A correlation in the three-state Potts antiferromagnet on the Shastry–Sutherland lattice

The infinite Shastry–Sutherland lattice has sites A, B, C and D in each cell (x,y). The bonds are A–B, A–B(−1,0), A–C, A–C(0,−1), A–D(−1,−1), B–C, B–D, B–D(0,−1), C–D, C–D(−1,0) and their translates, where a bare letter means cell 0. Each site has one of the colours a, b, c, and δᵢⱼ is 1 for equal colours and 0 otherwise. The Boltzmann weight has a factor (3/4)^δᵢⱼ for each bond. Bound ⟨δᵢⱼ⟩ on sites A and B, averaged over the lattice's symmetries, in any periodic Gibbs state.

Bounds are rounded outwards (lower ones down, upper ones up), and the gaps between them come from the printed numbers.

Averaging over lattice symmetries and permuting the colours keeps a state Gibbs. In a Gibbs state any finite set of free sites has Boltzmann probabilities given its boundary (the Dobrushin–Lanford–Ruelle equations), but the boundary's distribution is unknown. So any quantity's average lies between its least and greatest conditional mean, and terms that average to zero by symmetry may be added to it first. The tables give these conditional means, with one boundary state for each distinct row of means, and in each ⟨X⟩ is the wanted average.

Let site 0 = A be free, with the boundary 1 = B, 2 = B(−1,0), 3 = C, 4 = C(0,−1), 5 = D(−1,−1). Take X = (δ₀₁ + δ₀₃)/2, Y = δ₀₅, V = δ₁₃ and W = (δ₀₂ + δ₀₄)/2. By symmetry ⟨Y⟩ = ⟨V⟩ and ⟨X⟩ = ⟨W⟩.
boundary | odds a:b:c | X | Y | V | W | X − (4/31)(Y − V) + (7/18)(X − W) | X − (1/2)(X − W)
aaaaa | 243:1024:1024 | 0.106 | 0.106 | 1 | 0.106 | 0.221 | 0.106
aaaab | 81:192:256 | 81/529 | 192/529 | 1 | 81/529 | 0.235 | 0.153
aaaba | 81:192:256 | 81/529 | 81/529 | 1 | 0.258 | 0.222 | 0.206
aaabb | 27:36:64 | 27/127 | 36/127 | 1 | 63/254 | 0.291 | 0.230
aaabc | 9:16:16 | 9/41 | 16/41 | 1 | 25/82 | 0.265 | 0.262
aabaa | 81:192:256 | 0.258 | 81/529 | 0 | 81/529 | 0.279 | 0.206
aabab | 27:36:64 | 63/254 | 36/127 | 0 | 27/127 | 0.225 | 0.230
aabac | 9:16:16 | 25/82 | 16/41 | 0 | 9/41 | 0.288 | 0.262
aabba | 27:36:64 | 63/254 | 27/127 | 0 | 63/254 | 1737/7874 | 0.248
aabbc | 3:3:4 | 3/10 | 2/5 | 0 | 3/10 | 0.248 | 0.300
aabca | 9:16:16 | 25/82 | 9/41 | 0 | 25/82 | 0.277 | 0.305
aabcb | 3:3:4 | 3/10 | 3/10 | 0 | 7/20 | 0.242 | 13/40
aabcc | 3:4:3 | 7/20 | 3/10 | 0 | 3/10 | 0.331 | 13/40
ababa | 27:36:64 | 27/127 | 27/127 | 1 | 36/127 | 0.287 | 0.248
ababb | 36:27:64 | 36/127 | 27/127 | 1 | 27/127 | 0.413 | 0.248
ababc | 3:3:4 | 3/10 | 2/5 | 1 | 3/10 | 0.377 | 0.300
abaca | 9:16:16 | 9/41 | 9/41 | 1 | 16/41 | 0.254 | 0.305
abacb | 3:3:4 | 3/10 | 3/10 | 1 | 7/20 | 0.371 | 13/40
abcbb | 16:9:16 | 16/41 | 9/41 | 0 | 9/41 | 0.428 | 0.305
X − (4/31)(Y − V) + (7/18)(X − W) is least at aabba, so ⟨X⟩ ≥ 1737/7874. X − (1/2)(X − W) is greatest at aabcb, aabcc and abacb, so ⟨X⟩ ≤ 13/40.

Let sites 0 = D(−1,−1) and 1 = A be free, with the boundary 2 = B(−1,−1), 3 = B(−1,0), 4 = C(−1,−1), 5 = C(0,−1), 6 = B, 7 = C. Take X = (δ₀₂ + δ₀₄ + δ₁₆ + δ₁₇)/4, Y = δ₀₁, V = (δ₂₄ + δ₆₇)/2 and W = (δ₀₃ + δ₀₅ + δ₁₃ + δ₁₅)/4. By symmetry ⟨Y⟩ = ⟨V⟩ and ⟨X⟩ = ⟨W⟩.
boundary | X | Y | V | W | X − (3/23)(Y − V) + (7/11)(X − W) | X − (1/2)(X − W)
aaaaaa | 0.146 | 0.325 | 1 | 0.146 | 0.234 | 0.146
aaaaab | 0.208 | 0.310 | 1/2 | 0.175 | 0.254 | 0.192
aaaabb | 0.1995 | 0.2909 | 1 | 0.2102 | 0.285 | 0.205
aaaabc | 0.2476 | 0.2888 | 1/2 | 0.2142 | 0.296 | 0.231
aaabaa | 0.2036 | 0.3049 | 1 | 0.2756 | 0.248 | 0.240
aaabab | 0.235 | 0.296 | 1/2 | 0.274 | 0.237 | 0.255
aaabac | 0.258 | 0.284 | 1/2 | 0.297 | 0.261 | 0.278
aaabbb | 0.194 | 0.284 | 1 | 0.277 | 0.235 | 0.236
aaabbc | 0.252 | 0.272 | 1/2 | 209/701 | 0.252 | 0.275
aaabcc | 0.2272 | 0.2624 | 1 | 0.3177 | 0.266 | 0.272
aabaab | 0.276 | 0.305 | 0 | 0.204 | 0.282 | 0.240
aabaac | 0.269 | 0.293 | 0 | 0.203 | 0.273 | 0.236
aababb | 0.271 | 0.296 | 1/2 | 0.238 | 0.319 | 0.255
aababc | 0.3144 | 0.2841 | 0 | 0.2411 | 0.324 | 0.278
aabacc | 0.26051 | 0.27493 | 1/2 | 0.23647 | 0.305 | 0.248
aabbab | 0.271755 | 209/701 | 0 | 0.271755 | 0.23287 | 0.272
aabbac | 0.290 | 0.278 | 0 | 0.295 | 0.251 | 0.293
aabbcc | 45/172 | 45/172 | 1/2 | 217/688 | 0.258 | 0.289
aabcab | 283/886 | 123/443 | 0 | 283/886 | 0.283 | 283/886
aabcbb | 131/444 | 10/37 | 1/2 | 151/444 | 0.296 | 0.318
aabcbc | 35/111 | 10/37 | 0 | 71/222 | 0.277 | 0.318
ababaa | 0.2718 | 209/701 | 1 | 0.2718 | 0.363 | 0.272
ababac | 0.312 | 0.278 | 1/2 | 0.274 | 0.365 | 0.293
ababcc | 216/851 | 0.260 | 1 | 0.269 | 0.341 | 0.261
abacaa | 123/443 | 123/443 | 1 | 160/443 | 0.319 | 283/886
abcbac | 160/443 | 123/443 | 0 | 123/443 | 0.378 | 283/886
X − (3/23)(Y − V) + (7/11)(X − W) is least at aabbab, so ⟨X⟩ ≥ 0.2328. X − (1/2)(X − W) is greatest at aabcab, abacaa and abcbac, so ⟨X⟩ ≤ 283/886.

Using every such identity gives a linear program for the boundary states' probabilities. Each row below adds one set of free sites, which replaces any that it contains. Gaps are relative to |⟨δᵢⱼ⟩ − 1/3|, the distance from random states, which is 0.0565 at the last row's midpoint.
region added | unknowns | ⟨δᵢⱼ⟩ ≥ | ⟨δᵢⱼ⟩ ≤ | gap | time
each single site | 25 | 0.226 | 0.321 | 168% | 0.01 s
D(−1,−1), A | 44 | 0.233 | 0.309 | 135% | <0.01 s
B(−1,0), A | 409 | 0.270 | 0.286 | 28% | 0.2 s
D(−1,−1), B(−1,0), A | 574 | 0.272 | 0.284 | 21% | 0.2 s
B(−1,0), A, C | 1,668 | 0.2745 | 0.2792 | 8.3% | 8 s
B(−1,0), D(−1,0), A, C | 864 | 0.2745 | 0.2792 | 8.3% | 1 s

In row 3, the range is [0.241, 0.326] from one region and its own symmetries alone, the same with identities between single sites and [0.268, 0.288] with those between pairs. With the weight (3/4)^(δᵢⱼ) changed to w^(δᵢⱼ), row 3 gives [0.151, 0.217] at w = 2/5, [0.225, 0.260] at w = 3/5, [0.293, 0.301] at w = 5/6 and [0.312, 0.315] at w = 10/11.